Order of two Bloch levels at Γ in an orthorhombic lattice with space group Pmn2₁

A particle in the infinite continuum has H = −∇² + V, with

V = 0.2 C₁ + 0.2 C₂ + 0.2 C₃ − 0.2 C₄
C₁ = cos y
C₂ = cos x sin y
C₃ = cos x cos z
C₄ = sin y sin z

The coordinates are the phases bᵢ·r of the cell's reciprocal basis, so ∇² = ∂x² + 1.5∂y² + 2∂z², with energies in units of ħ²b₁²/2m. Reciprocal vectors G = (h, j, l) have integer entries, and |G|² = h² + 1.5j² + 2l².

At Bloch vector k = (0, 0, 0), sector A is odd under (x, y, z) → (−x, y, z) and (x + π, −y, z + π). Sector B is even under (−x, y, z), and odd under (−x + π, −y, z + π). Bound their lowest levels, E_A and E_B, and Δ = E_B − E_A.

Bounds are rounded outwards (lower ones down, upper ones up). Percentages, and bounds on Δ for this V, come from the printed numbers.

Term by term V ≥ −(0.2×1 + 0.2×1 + 0.2×1 + 0.2×1) = −0.8, and subdividing the cell proves V ≥ v = −0.538.

Sector A has symmetrized waves of kinetic energy 1, 2.5, 4.5, …, of which nine are needed.

function | kinetic energy t | mean square
f₁ = sin x | 1 | 1/2
f₂ = sin x cos y | 2.5 | 1/4
f₃ = sin x sin y sin z | 4.5 | 1/8
f₄ = sin 2x sin y | 5.5 | 1/4
f₅ = sin 2x cos z | 6 | 1/4
f₆ = sin x cos 2y | 7 | 1/4
f₇ = sin 2x cos y cos z | 7.5 | 1/8
f₈ = sin x sin 2y sin z | 9 | 1/8
f₉ = sin 2x sin 2y | 10 | 1/4

C₁f₁ = f₂
C₂f₁ = (1/2) f₄
C₃f₁ = (1/2) f₅
C₄f₁ = f₃
Vf₁ = 0.2 f₂ − 0.2 f₃ + 0.1 f₄ + 0.1 f₅
C₁f₂ = (1/2) f₁ + (1/2) f₆
C₂f₂ = (1/4) f₉
C₃f₂ = (1/2) f₇
C₄f₂ = (1/2) f₈
Vf₂ = 0.1 f₁ + 0.1 f₆ + 0.1 f₇ − 0.1 f₈ + 0.05 f₉

So f₁ has energy θ = 1, and squared couplings (after normalization) w₂ = 0.2²/2 = 0.02, w₃ = 0.2²/4 = 0.01, w₄ = 0.1²/2 = 0.005 and w₅ = 0.1²/2 = 0.005. Orthogonal to f₁ and f₂, H ≥ t + v ≥ 4.5 − 0.538 = 3.962. So E = 0.981 is a lower bound if the Schur complement of H − E on f₁ and f₂ is nonnegative. Each other function lowers that by at most the product of its couplings over t + v − E, which leaves 1/2 × [[a, b], [b, c]], with
a = 0.019 − 0.01/2.981 − 0.005/3.981 − 0.005/4.481 ≥ 0.01327
c = 0.7595 − 0.005/5.481 − 0.0025/5.981 − 0.0025/7.481 − 0.00125/8.481 ≥ 0.75768
b = 0.1
As a > 0 and ac ≥ b², E_A ≥ 0.981. From above, f₁ + u f₂ has energy (1 + 0.2 u + 1.25 u²)/(1 + 0.5 u²), and u = −0.13 gives E_A ≤ 0.9868.

Sector B starts at t = 1, 1.5, 2, …, of which twelve are needed.

function | t | mean square
g₁ = cos x | 1 | 1/2
g₂ = sin y | 1.5 | 1/2
g₃ = cos z | 2 | 1/2
g₄ = sin z | 2 | 1/2
g₅ = cos x cos y | 2.5 | 1/4
g₆ = cos x sin y sin z | 4.5 | 1/8
g₇ = cos x sin y cos z | 4.5 | 1/8
g₈ = cos 2x sin y | 5.5 | 1/4
g₉ = cos 2x cos z | 6 | 1/4
g₁₀ = sin 2y | 6 | 1/2
g₁₁ = cos x cos 2y | 7 | 1/4
g₁₂ = cos 2y sin z | 8 | 1/4

C₁g₁ = g₅
C₂g₁ = (1/2) g₂ + (1/2) g₈
C₃g₁ = (1/2) g₃ + (1/2) g₉
C₄g₁ = g₆
Vg₁ = 0.1 g₂ + 0.1 g₃ + 0.2 g₅ − 0.2 g₆ + 0.1 g₈ + 0.1 g₉
C₁g₂ = (1/2) g₁₀
C₂g₂ = (1/2) g₁ − (1/2) g₁₁
C₃g₂ = g₇
C₄g₂ = (1/2) g₄ − (1/2) g₁₂
Vg₂ = 0.1 g₁ − 0.1 g₄ + 0.2 g₇ + 0.1 g₁₀ − 0.1 g₁₁ + 0.1 g₁₂

Here θ = 1, and w₂ = 0.1² = 0.01, w₃ = 0.1² = 0.01, w₅ = 0.2²/2 = 0.02, w₆ = 0.2²/4 = 0.01, w₈ = 0.1²/2 = 0.005 and w₉ = 0.1²/2 = 0.005. Keeping g₁ and g₂, with E = 0.937 below 2 − 0.538:
a = 0.063 − 0.01/0.525 − 0.02/1.025 − 0.01/3.025 − 0.005/4.025 − 0.005/4.525 ≥ 0.0187
c = 0.563 − 0.01/0.525 − 0.01/3.025 − 0.01/4.525 − 0.005/5.525 − 0.005/6.525 ≥ 0.5367
b = 0.1
As a > 0 and ac ≥ b², E_B ≥ 0.937. From above, g₁ + u g₂ has energy (1 + 0.2 u + 1.5 u²)/(1 + u²), and u = −0.19 gives E_B ≤ 0.981.

So far −0.0498 ≤ Δ ≤ 0, which leaves the order open. Now let P project on a sector's n functions of least kinetic energy, listed above or not. Ritz's upper bound ignores the rest. Schur's lower bound keeps the couplings to them, but lowers V to −0.538 among them. Aronszajn's lowers W = V + 0.538 ≥ 0 to WP(PWP)⁻¹PW, and also bounds the second level, which Temple's inequality needs.

sector | n | Ritz (upper) | Schur | Aronszajn | Temple | (upper − best lower)/splitting | time
A | 1 | 1.000 | 0.974 | 0.975 | 0.960 | 87% | 3 ms
A | 4 | 0.9840 | 0.9815 | 0.9816 | 0.9773 | 8.4% | 4 ms
A | 10 | 0.981859 | 0.981839 | 0.981839 | 0.981758 | 0.070% | 4 ms
A | 23 | 0.98184134 | 0.98184062 | 0.98184062 | 0.98183542 | 0.0025% | 4 ms
A | 52 | 0.98184066 | 0.98184065 | 0.98184065 | 0.98184064 | 3.5×10⁻⁵% | 8 ms
B | 1 | 1.00 | 0.86 | 0.87 | −0.05 | 454% | 4 ms
B | 4 | 0.972 | 0.946 | 0.947 | 0.893 | 87% | 4 ms
B | 9 | 0.9555 | 0.9529 | 0.9529 | 0.9353 | 9.1% | 4 ms
B | 23 | 0.953214 | 0.953197 | 0.953197 | 0.952962 | 0.059% | 5 ms
B | 52 | 0.95319848 | 0.95319846 | 0.95319846 | 0.95319831 | 7.0×10⁻⁵% | 9 ms

Hence −0.02864220 ≤ Δ ≤ −0.02864217, and B is lower. Among all the levels at this k (uncertified), E_A is band 3 and E_B is band 2.

First-order perturbation theory gives Δ = 0, missing the splitting. Second order gives 1 − 0.02/1.5 − 0.01/3.5 − 0.005/4.5 − 0.005/5 ≈ 0.981698 for A, which is provably too low, by about 0.50% of |Δ|. For B it gives 1 − 0.01/0.5 − 0.01/1 − 0.02/1.5 − 0.01/3.5 − 0.005/4.5 − 0.005/5 ≈ 0.951698, which is provably too low, by about 5.2% of |Δ|.

With λV in place of V, the two unrounded second-order sums predict Δ ≈ −0.03 λ².

λ | predicted | certified Δ
−1 | −0.0300 | [−0.0287, −0.0286]
0.25 | −0.00188 | [−0.00187, −0.00186]
0.5 | −0.00750 | [−0.00741, −0.00740]
1 | −0.0300 | [−0.0287, −0.0286]
2 | −0.120 | [−0.103, −0.102]
4 | −0.480 | [−0.315, −0.314]